The quadrupole moment Θ_zz of triplet SeS from density matrices under an energy cap

SeS has a bond of 2.05 Å, with z pointing from Se to S. Ĥ is the Coulomb Hamiltonian of 12 electrons (38 more are frozen) in 8 orbitals: 10σ² 11σ² 12σ² 5π⁴ 6π² of Hartree–Fock (ROHF) in cc-pVTZ, and the virtual combination closest to the STO-3G space. Its rounded integrals define a finite-basis problem, not the continuum one. Energies are in mEh, with totals counted from E(ROHF) = −2797.430 Eh. The spin-averaged Fock levels are 10σ −1027 (53% on S), 11σ −785 (53% on Se), 12σ −486, 5π −441 (54% on S), 6π −184 (55% on Se) and 13σ 258 (51% on S). Percentages are uncertified weights of orbitals on atoms and, below, of vectors in excitations i → a of the ROHF determinant (only the largest are listed).

ψ is the lowest of 96 ³A₂ states (in C₂v), and A is the quadrupole moment Θ_zz, ½Σq(3z² − r²) over all charges q, about the centre of nuclear charge (in ea₀²). Operators are projected on these states. Enclose ⟨A⟩ in ψ by semidefinite programs over the 352 elements of the spin-averaged one- and two-electron density matrices, given the electron number N, the spin S and an upper bound U on the energy. Only the mean of S² is imposed, which is weaker than working in the state of largest S_z. Bounds are rounded outwards. Widths are taken from the printed bounds; other table entries, intermediate steps and diagnostics use unrounded values.

The one-electron matrix of A has the rounded eigenvalues −13.27, −6 (×2), −5.68, −2.66, −0.24 (×2), 0.48, and the nuclei and frozen electrons add 50.87. Filling the unrounded ones from either end with 7 up spins and 5 down spins gives A₋ = −16.9 ≤ A ≤ A₊ = 22.2. Shell by shell, ROHF gives 50.872 (nuclei and frozen electrons) − 2×2.507 (10σ) − 2×6.040 (11σ) − 2×7.631 (12σ) − 4×2.278 (5π) − 2×3.962 (6π) ≈ 1.48. Every state has ⟨O†O⟩ ≥ 0 for O ~ aa (D), a†a† (Q) and a†a (G), and ⟨O†O + OO†⟩ ≥ 0 for aaa (T1) and a†aa (T2). For O ~ a†a that keep its spin and spatial symmetry, the eigenstate ψ also obeys 8 Brillouin equations ⟨[Ĥ, O]⟩ = 0 (B) and, being the lowest, stability, ⟨[O†, [Ĥ, O]]⟩ ≥ 0 (St). So ⟨A⟩ lies between the extremes of A over all density matrices that pass these tests and have ⟨Ĥ⟩ ≤ U; no gap is needed. With U = −46.88, from full CI, verified dual solutions give these intervals, whose widths are in units of 0.181, the distance from ROHF's 1.477 to the uncertified true 1.658:
conditions | largest block | seconds | energy ≥ | ⟨A⟩ | width
D and occupations ≤ 2 | 16 | 0.32 | −6650 | [−16.9, 22.2] | 220
DQ | 16 | 0.47 | −189 | [−4.2, 8.9] | 72
DQG | 24 | 1.2 | −51.1 | [0.4, 2.9] | 14
DQG + B | 24 | 1.2 | −51.1 | [1.33, 1.94] | 3.4
DQG + T1 + T2 | 160 | 27 | −47.86 | [1.0, 2.3] | 7.2
DQG + T1 + T2 + B | 160 | 25 | −47.86 | [1.51, 1.79] | 1.5

B removes 76% of the DQG width. It cannot raise the energy bound, since the relaxed set is closed under orbital rotations. T1 and T2 take the distance from that bound to U from 4.22 to 0.98, for which a square-root law predicts a width of 2.5×√(0.98/4.22) ≈ 1.2; it is 1.3. Keeping occupations between 0 and 2, DQG + B gives [1.31, 1.94] without D, [−1.0, 4.5] without Q and [−1.5, 6.0] without G.

On states of this N and S, with the squares O†O sorted by O's spin, the DQG certificates read, with rounded multipliers, A − 0.4 ⪰ 0.140(U − Ĥ) + squares, whose mean in ψ includes 53% from singlet G, 29% from singlet Q and 9.7% from triplet Q; and 2.9 − A ⪰ 0.138(U − Ĥ) + squares, whose mean in ψ includes 44% from singlet G, 39% from singlet Q and 7.2% from triplet Q. DQG's extreme one-electron density matrices (uncertified) differ most in:
element | of A | at the minimum | in ψ | at the maximum
11σ–13σ | 4.01 | −0.050 | 0.019 | 0.093
5π–6π | 2.76 | −0.031 | 0.020 | 0.067
12σ–13σ | 2.2 | −0.026 | −0.020 | −0.011
10σ–13σ | 0.13 | 0.004 | −0.002 | −0.009
The minimum has |⟨[Ĥ, O]⟩| = 110 for the rotation of 11σ into 13σ, and a violated doublet T2 condition, led by a†(6π) a(12σ) a(13σ). The maximum has |⟨[Ĥ, O]⟩| = 110 for the rotation of 11σ into 13σ, and a violated doublet T2 condition, led by a†(6π) a(12σ) a(13σ).

Looser caps give these intervals, beside the extremes over genuine states under the same cap:
cap U | all ³A₂ states (uncertified) | DQG | DQG + B | DQG + B + St
none | – | [−16.9, 22.2] | [−14.0, 14.6] | [−7.6, 11.2]
0 (ROHF) | [−2.3, 5.5] | [−2.5, 5.7] | [0.1, 3.2] | [0.1, 3.2]
−45.1 (CISD) | [0.9, 2.4] | [0.2, 3.1] | [1.26, 2.00] | [1.26, 2.00]
−46.88 (full CI) | [1.60, 1.71] | [0.4, 2.9] | [1.33, 1.94] | [1.33, 1.94]

Under the ROHF and CISD caps, DQG + B gives a narrower interval than perfect knowledge of which density matrices belong to states would. With no cap, B and St leave 48% of DQG's interval, and B alone 73%. The ROHF value, 1.477, is first excluded by DQG + T1 + T2 + B, and that proves that correlation in this space raises ⟨A⟩ by 0.03 to 0.32 ea₀². ⟨A⟩ is positive, as DQG is the first to prove.